Quantum bond vibrations in an acyclic C₁₃H₁₅ skeleton

In a Su–Schrieffer–Heeger model without Coulomb terms, 13 π electrons in all, each of spin ½, move on 13 carbon atoms, bonded along 1–2–3–4–5–6–7–8–9, 2–13, 3–12, 6–11, 7–10. The one-electron matrix h has −t on each of the 12 bonds, and each t is the coordinate of its own untruncated oscillator, with the potential (t − 1)²/κ and the quantum ω. In units of an unstrained bond's hopping, κ = 0.5 and ω = 0.2. Enclose the ground energy E, counted from the free oscillators' zero-point energy.

Bounds are rounded outwards (lower ones down, upper ones up), and both terms of a bond's energy are rounded so as to lower it. The tables' gaps come from the printed numbers.

At t = 1, det(x + h) = x(x − 1)(x + 1)(x¹⁰ − 11x⁸ + 40x⁶ − 53x⁴ + 20x² − 2). The occupied Hückel levels are −2.168, −1.976, −1.368, −1.000, −0.603, −0.400, 0, the last singly, which give −15.030. A Lewis structure that doubles 2–13, 3–12, 4–5, 6–11, 7–10, 8–9, at t = 1.5, gives E ≤ −6·2.5 = −15.

At any geometry the electrons' energy is at least −tr|X|, with X = h − μ, and tr|X| ≤ tr(A + XA⁻¹X)/2 for every matrix A > 0. That is quadratic in the t's, so H lies above a set of softened harmonic oscillators. For μ = 0 and a diagonal A, each atom adds −A/2. A bond gains −ct², with c the mean of 1/A on its two atoms, and its ground energy is −c/(1 − κc) + (ω/2)(√(1 − κc) − 1).
A = 1.9, as in McClelland's bound, gives E ≥ −13·0.95 − 12(0.7143 + 0.0142) = −21.092. Better, take A = 1.4 on the six atoms with one bond, 1.9 on the three atoms with two bonds and 2.3 on the four atoms with three bonds:
one bond of type 1–2: c = 165/266, 1 − κc = 367/532, energy −0.8992 − 0.017
five bonds of type 1–3: c = 185/322, 1 − κc = 459/644, energy −0.8062 − 0.0156
one bond of type 2–2: c = 10/19, 1 − κc = 14/19, energy −0.7143 − 0.0142
three bonds of type 2–3: c = 210/437, 1 − κc = 332/437, energy −0.6326 − 0.0129
two bonds of type 3–3: c = 10/23, 1 − κc = 18/23, energy −0.5556 − 0.0116
So E ≥ −(6·1.4 + 3·1.9 + 4·2.3)/2 − 1·0.9162 − 5·0.8218 − 1·0.7285 − 3·0.6455 − 2·0.5672 = −20.4746.

From above, relaxing the bonds to t = 1 + κp, with p the bond order, moves the levels to −2.77, −2.52, −1.87, −1.41, −0.95, −0.67, 0, at an elastic cost of 2.692. From the unrounded levels, that determinant gives E ≤ −17.675, and mixing in states with one phonon and one electron–hole pair gives E ≤ −17.725 (20 ms). The tables give upper minus lower bound relative to the upper bound's gain over Hückel, here 2.695. The choice A = |X|, with μ at the Fermi level, makes the inequality exact at one geometry, but here μ lies on the half-filled level, so |X| is singular. The first two rows are worked above, and the last bound is a separate certificate with a full matrix A.
A | E ≥ | gap
a number | −21.092 | 125%
by number of bonds | −20.4746 | 102%
optimized (7 ms) | −18.118 | 15%

The optimized A leaves frequencies of 0.26, 0.71, 0.73, 0.75, 0.77, 0.79, 0.82, 0.83, 0.85, 0.86, 0.88, 0.89 times ω. Against the determinant it loses 0.443, 36% of that in the potential's minimum and 64% in zero-point energy, while the phonon admixture gains 0.050. Uncertified:
bonds | relaxed t | mean t in the lower bound
1–2, 2–13 | 1.34 | 1.33
2–3 | 1.15 | 1.15
3–4, 5–6 | 1.19 | 1.20
3–12, 4–5, 6–11 | 1.43 | 1.42
6–7 | 1.16 | 1.16
7–8 | 1.18 | 1.18
7–10 | 1.44 | 1.43
8–9 | 1.47 | 1.46

one change | range of relaxed t | E ≥, optimized A | E ≤ | gap
ω = 0.03 | as above | −17.866 | −17.683 | 6.9%
ω = 0.3 | as above | −18.258 | −17.747 | 19%
ω = 0.5 | as above | −18.524 | −17.787 | 27%
ω = 1 | as above | −19.140 | −17.867 | 45%
κ = 0.1 | 1.03 to 1.09 | −15.685 | −15.564 | 23%
κ = 0.2 | 1.07 to 1.18 | −16.299 | −16.100 | 19%
κ = 0.3 | 1.10 to 1.28 | −16.907 | −16.639 | 17%
κ = 1.2 | 1.31 to 2.15 | −22.381 | −21.603 | 12%
κ = 1.5 | 1.36 to 2.44 | −24.227 | −23.296 | 11%